Two-sided Dirac bounds for an inner electron in a screened Gd atom

In the continuum in three dimensions (ħ = c = 1, unit mass), the radial Dirac equations are G′ + κG/r = (1 + E − V)F and F′ − κF/r = (1 − E + V)G, with V = −0.467/(r(1 + 0.02r)²). This is a rounded one-electron model for Z = 64, with mc² taken as 511 keV. The less singular solution is taken at r = 0. Bound the lowest level above −1 for κ = −3 (3d5/2) and κ = 2 (3d3/2). Errors are relative to the binding energy 1 − E.

Bounds are rounded outwards (lower ones down, upper ones up). Errors come from the printed numbers.

Eliminating F shows that Q = ∫[(G′ + κG/r)²/(1 + E − V) + (1 − E + V)G²] dr vanishes on an eigenfunction. Its denominator is positive for E > −1, as V ≤ 0. Completing the square with any guess y(r) for −F/G gives Q ≥ ∫(1 + y²)(L − E)G² dr, where L = V + (1 − y² + y′ − 2κy/r)/(1 + y²). So E ≥ inf L. Since Q falls as E rises, any G with Q < 0 at a trial energy under 1 puts a level below it (Talman's minimax). Averages are taken in G². From a simple start, and with coefficients from convex optimization, each step adds the term that does best and can be rounded and proved in interval arithmetic, with near ties going to the shorter formula. A few of the others, picked by rank, are compared with it, using unrounded and uncertified optima. The tables give L at a few radii, the lower bound's error, and the time to round and prove it. Errors are measured from the middle of a validated node count's interval.

Take κ = −3 (3d5/2). As V ≥ −0.467/r, E ≥ √(1 − (0.467/3)²) ≥ 0.9878 (654%).
1. With y = 0.07832 − 0.057r/(50 + r), y′ + 6y/r = 0.46992/r − 0.114(175 + 3r)/(50 + r)² and L ≥ 0.998363, tightest at r ≈ 30.
2. Adding 1/(100 + r) removes 99% of the error. That gain would be 99% as large with r/√(10000 + r²) and 71% with r e^(−0.01r). With y = 0.0955 − 0.06763r/(50 + r) − 1.71649/(100 + r), y′ + 6y/r = 0.573/r − 0.13526(175 + 3r)/(50 + r)² − 8.58245(120 + r)/(r(100 + r)²) and L ≥ 0.99838176, tightest at r ≈ 17 and 40.
A node count gives 0.998381911 < E < 0.998381912.
step | L(9) | L(18) | L(30) | L(46) | L(70) | error | time
1 | 0.998464 | 0.998388 | 0.998363 | 0.998383 | 0.998445 | 1.2% | 90 ms
2 | 0.99838332 | 0.99838177 | 0.99838183 | 0.99838180 | 0.99838286 | 0.0094% | 0.2 s
G = r³ e^(−0.12r) has ⟨V⟩ ≈ −0.00873877 and ⟨0.12²/(1.998436 − V)⟩ ≈ 0.00717434, whose sum is below −0.001564, so E ≤ 0.998436 (3.3%). G = r^2.51 e^(−0.0962r) has ⟨V⟩ ≈ −0.008237413 and ⟨(0.49/r + 0.0962)²/(1.9983906 − V)⟩ ≈ 0.006627979, whose sum is below −0.0016094, so E ≤ 0.9983906 (0.54%). The Schrödinger equation gives about 0.9984071, rest mass included, which these bounds exclude even without the node count.

Take κ = 2 (3d3/2).
1. With y = −0.58 + 0.586r/√(100 + r²), y′ − 4y/r = 2.32/r − 2.344(75 + r²)/(100 + r²)^(3/2) and L ≥ 0.9978, tightest at r ≈ 28.
2. Adding r/(1 + r²) removes 74% of the error. That gain would be 96% as large with r/(1 + r). With y = −0.22 + 0.25r/√(100 + r²) − 1.276r/(1 + r²), y′ − 4y/r = 0.88/r − (75 + r²)/(100 + r²)^(3/2) + 1.276(3 + 5r²)/(1 + r²)² and L ≥ 0.99819, tightest at r ≈ 9.2, 26 and ∞.
3. Adding r/(2500 + r²) removes 57% of the error. That gain would be 99% as large with r e^(−0.02r). With y = −0.156 + 0.185r/√(100 + r²) − 1.467r/(1 + r²) + 0.54r/(2500 + r²), y′ − 4y/r = 0.624/r − 0.74(75 + r²)/(100 + r²)^(3/2) + 1.467(3 + 5r²)/(1 + r²)² − 2.7(1500 + r²)/(2500 + r²)² and L ≥ 0.998267, tightest at r ≈ 58.
A node count gives 0.99832405 < E < 0.99832406.
step | L(9) | L(18) | L(29) | L(45) | L(70) | error | time
1 | 0.99841 | 0.99850 | 0.99781 | 0.99830 | 0.99900 | 31% | 0.2 s
2 | 0.99821 | 0.99830 | 0.99821 | 0.99835 | 0.99847 | 8.0% | 0.2 s
3 | 0.998480 | 0.998288 | 0.998270 | 0.998269 | 0.998269 | 3.4% | 0.4 s
G = r³ e^(−0.12r) has ⟨V⟩ ≈ −0.00873877 and ⟨(5/r − 0.12)²/(1.998381 − V)⟩ ≈ 0.00711915, whose sum is below −0.001619, so E ≤ 0.998381 (3.4%). G = r^2.46 e^(−0.0963r) has ⟨V⟩ ≈ −0.008530669 and ⟨(4.46/r − 0.0963)²/(1.9983318 − V)⟩ ≈ 0.006862407, whose sum is below −0.0016682, so E ≤ 0.9983318 (0.46%).

Without the node counts, the best bounds above put E(2) − E(−3) between −0.064 and −0.025 keV, which fixes the sign of this spin–orbit splitting.